Young-diagram inequalities for the SU(4) ladder with decorated rungs

For each n ∈ ℤ, the sites aₙ, bₙ and cₙ have four states (colours), P swaps two sites, and

H = Σₙ [4 [P(aₙ, aₙ₊₁) + P(cₙ, cₙ₊₁)] − P(aₙ, bₙ) − P(bₙ, cₙ)].

Bound the ground-state energy per cell, e, in exact rationals.

Bounds and percentage ranges are rounded outwards (lower ends down, upper ends up), but values after ≈ are rounded to the nearest. The gap and percentages come from the printed bounds.

Averaged over n, let x = ⟨P(aₙ, aₙ₊₁) + P(cₙ, cₙ₊₁)⟩/2 and y = ⟨P(aₙ, bₙ) + P(bₙ, cₙ)⟩/2, so that e = 8x − 2y. A block here is two groups of sites, with one coupling inside each and one between them. The sum P(A) of all swaps in a group equals Σ(column − row) over the boxes of its Young diagram, which has at most four rows and is written by row lengths. The swaps across are P(A; B) = P(A ∪ B) − P(A) − P(B), and α⊗β → γ gives the diagrams of A, B and A ∪ B. A block's lowest level, averaged over its images under the lattice's symmetries, is a linear inequality on the means, and a linear program combines these.

Single bonds give x ≥ −1 and y ≤ 1, so e ≥ −8 − 2 = −10. Such blocks of three, four, five or six gain nothing in x and y alone.

All two-group blocks of up to six among seven consecutive sites (ordered a₁, b₁, c₁, a₂, …), with 10 unknowns, stay at −10.

From above, take products of antisymmetrized blocks. A swap is −1 inside one, and between blocks its mean is the chance of equal colours. Periods of 1, 2, 3 and 4 cells were searched.
- Single sites, repeated every two cells: give colour 1 to a₁, b₁, c₁ and colour 2 to a₂, b₂, c₂. Then x = 0 and y = 1, so e ≤ −2.
- Pairs, repeated every four cells: antisymmetrize a₁a₂ in colours {1, 2}, c₁c₂ in colours {1, 2}, a₃a₄ in colours {3, 4} and c₃c₄ in colours {3, 4}; give colour 1 to b₁, b₂ and colour 3 to b₃, b₄. Then x = (−4×1 + 4×0)/8 = −1/2 and y = 1/2, so e ≤ −5.
- Up to four sites, repeated every three cells: antisymmetrize a₁a₂a₃ in colours {1, 2, 3} and c₁c₂c₃ in colours {1, 2, 3}; give colour 1 to b₁, b₂, b₃. Then x = (−4×1 + 2×1/3)/6 = −5/9 and y = 1/3, so e ≤ −46/9 ≈ −5.1111.

Numerically, weighted clusters of 8 sites certify e ≥ −8.882 (1 s for the best cluster tried), and a matrix-product state of bond dimension 32 certifies e ≤ −7.241 (11 s). The gap between the rational bounds −10 and −46/9 is 4.89, about 56% of the best upper bound's depth below the infinite-temperature energy of 1.5. By the numerical bounds, the rational lower bound's own error is 22 to 57% of that gap.

The matrix-product state has x = −0.751 and y = 0.616 (uncertified).